Bound states of a waveguide junction with three leads

· · · · A · · ·
← B · C D E · ·
· F G H I J K ·
← L M N · · O →
· · · P · · · ·

A to P are unit squares. Each arrow continues its row or column to infinity. With hard walls, bound the eigenvalues λₙ of −∇² below the continuum.

Bounds are rounded outwards (lower ones down, upper ones up). Gaps and binding energies come from the printed numbers.

The leads are 1 wide, so the continuum's edge is π² = 9.869604. Hersch's method gives each shared border its own number p, and adds p∫ψ² over that border to the energy on one side and −p∫ψ² on the other, which changes nothing in total. Each piece then separates into intervals with these Robin coefficients at their ends (∞ at walls), and λ₁ is at least the lowest piece's level. The table gives each interval's two coefficients and its ground state, with rounded constants and coordinates measured within the piece, and adds up the exact levels, each rounded down.

piece | x ends: ground state | y ends: ground state | level ≥
A | (∞, ∞): sin(πx) | (−2.7, ∞): sinh(2.67(1−y)) | 9.86 − 7.16 = 2.70
B | (2.73, ∞): sin(2.42(1−x)) | (−1.9, ∞): sinh(1.80(1−y)) | 5.84 − 3.24 = 2.60
C | (∞, −0.4): sin(1.26x) | (−0.7, ∞): sin(0.921(1−y)) | 1.59 + 0.84 = 2.43
D | (0.4, 1): cos(1.09x − 0.35) | (−0.1, 2.7): sin(1.09(1−y) + 0.39) | 1.19 + 1.19 = 2.38
E | (−1, ∞): (1−x) | (0, ∞): cos(πy/2) | 2.46
F | (∞, −0.4): sin(1.26x) | (−0.2, 1.9): sin(0.908(1−y) + 0.45) | 1.59 + 0.82 = 2.41
G | (0.4, −0.7): cosh(0.801x + 0.55) | (0.3, ∞): sin(1.74(1−y)) | −0.65 + 3.03 = 2.38
H | (0.7, 0.5): cos(1.04x − 0.59) | (0.8, 0.7): cos(1.15y − 0.61) | 1.08 + 1.32 = 2.40
I | (−0.5, 0.6): sinh(0.440(1−x) + 0.94) | (∞, 0.1): sin(1.63y) | −0.20 + 2.66 = 2.46
J | (−0.6, 1.7): sin(0.242(1−x) + 0.14) | (∞, 0): sin(πy/2) | 0.05 + 2.46 = 2.51
K | (−1.7, ∞): sinh(1.55(1−x)) | (1.9, ∞): sin(2.27(1−y)) | −2.42 + 5.14 = 2.72
L | (2.73, −0.9): sinh(0.627x + 0.23) | (∞, 0.2): sin(1.69y) | −0.40 + 2.85 = 2.45
M | (0.9, −0.1): cos(0.746x − 0.88) | (∞, −0.3): sin(1.35y) | 0.55 + 1.82 = 2.37
N | (0.1, ∞): sin(1.63(1−x)) | (2.7, −0.8): sinh(0.400y + 0.15) | 2.66 − 0.16 = 2.50
O | (∞, 2.73): sin(2.42x) | (∞, −1.9): sinh(1.80y) | 5.84 − 3.24 = 2.60
P | (∞, ∞): sin(πx) | (∞, −2.7): sinh(2.67y) | 9.86 − 7.16 = 2.70

The leads at B, L and O, with p = −2.73, have π² − 2.73² ≥ 2.41. So λ₁ ≥ 2.37.

Cutting off a lead 1.5 widths down with a Robin wall of coefficient κ leaves a tail that costs at least its threshold minus κ². So λₙ is at least the smaller of that and the cut region's n-th level, which finite elements bound by Lehmann–Goerisch. The same functions, with tails that decay at the rate κ, give upper bounds. Binding is the edge minus the upper bound.

n | κ | lower | upper | binding/edge | gap/binding
1 | 2.659 | 2.79476 | 2.79481 | 71.7% | 0.00071%
2 | 2.524 | 3.49495 | 3.49497 | 64.6% | 0.00031%
3 | 2.099 | 5.46093 | 5.46101 | 44.7% | 0.0018%
4 | 1.761 | 6.76441 | 6.76450 | 31.5% | 0.0029%
5 | 1.229 | 8.35779 | 8.35794 | 15.3% | 0.0099%
6 | 0.9658 | 8.93635 | 8.93655 | 9.45% | 0.021%
7 | 0.8438 | 9.15717 | 9.15739 | 7.22% | 0.031%
8 | 0.4154 | 9.69665 | 9.69694 | 1.75% | 0.17%

Neumann cuts at the arrows' tails leave level 9 at or above 10.78, so exactly eight levels lie below the edge. The maps give the trial probabilities in percent (uncertified), with the sign of ψ, or ± where both signs matter.

n = 1, with under 1% in the leads:
 ·  ·  · <1  ·  ·
<1  ·  7 16  4  ·
 3 11 21 15  4 <1
 3 10  6  ·  · <1
 ·  · <1  ·  ·  ·

n = 2, with under 1% in the leads:
  ·   ·   ·  <1   ·   ·
 <1   ·  +3 +16  +6   ·
 −8 −16  ±4 +11  +6  <1
 −8 −17  −5   ·   ·  <1
  ·   ·  <1   ·   ·   ·

n = 3, with 1% in the leads:
  ·   ·   ·  <1   ·   ·
 −1   ·  +4  ±4  −8   ·
−14  ±5 +22  ±4  −9  −1
−14  ±5  +8   ·   ·  <1
  ·   ·  <1   ·   ·   ·

n = 4, with 1% in the leads:
  ·   ·   ·  <1   ·   ·
 −1   · −12  ±8  +9   ·
 −7  ±2  ±7  ±4 +19  +4
 −5  +6 +13   ·   ·  +1
  ·   ·  +1   ·   ·   ·

n = 5, with 6% in the leads:
  ·   ·   ·  −3   ·   ·
 +3   ·  ±1 −14  −2   ·
 +3  ±1  +9  +2  +9 +20
 <1  −5  −4   ·   · +17
  ·   ·  −1   ·   ·   ·

n = 6, with 18% in the leads:
  ·   ·   ·  −1   ·   ·
+19   ·  −2  −5  +1   ·
+10  +2  +2  +3  ±2  −9
 −6  −4  <1   ·   · −16
  ·   ·  <1   ·   ·   ·

n = 7, with 18% in the leads:
  ·   ·   ·  +5   ·   ·
+13   ·  +1 +15  ±1   ·
 ±5  +2  −4  −9  −4  +3
−10  ±1  +1   ·   ·  +8
  ·   ·  <1   ·   ·   ·

n = 8, with 28% in the leads:
  ·   ·   ·  <1   ·   ·
 +6   ·  <1  <1  <1   ·
 ±2 −19  ±3  +1  <1  <1
+11  ±3 +21   ·   ·  <1
  ·   ·  +6   ·   ·   ·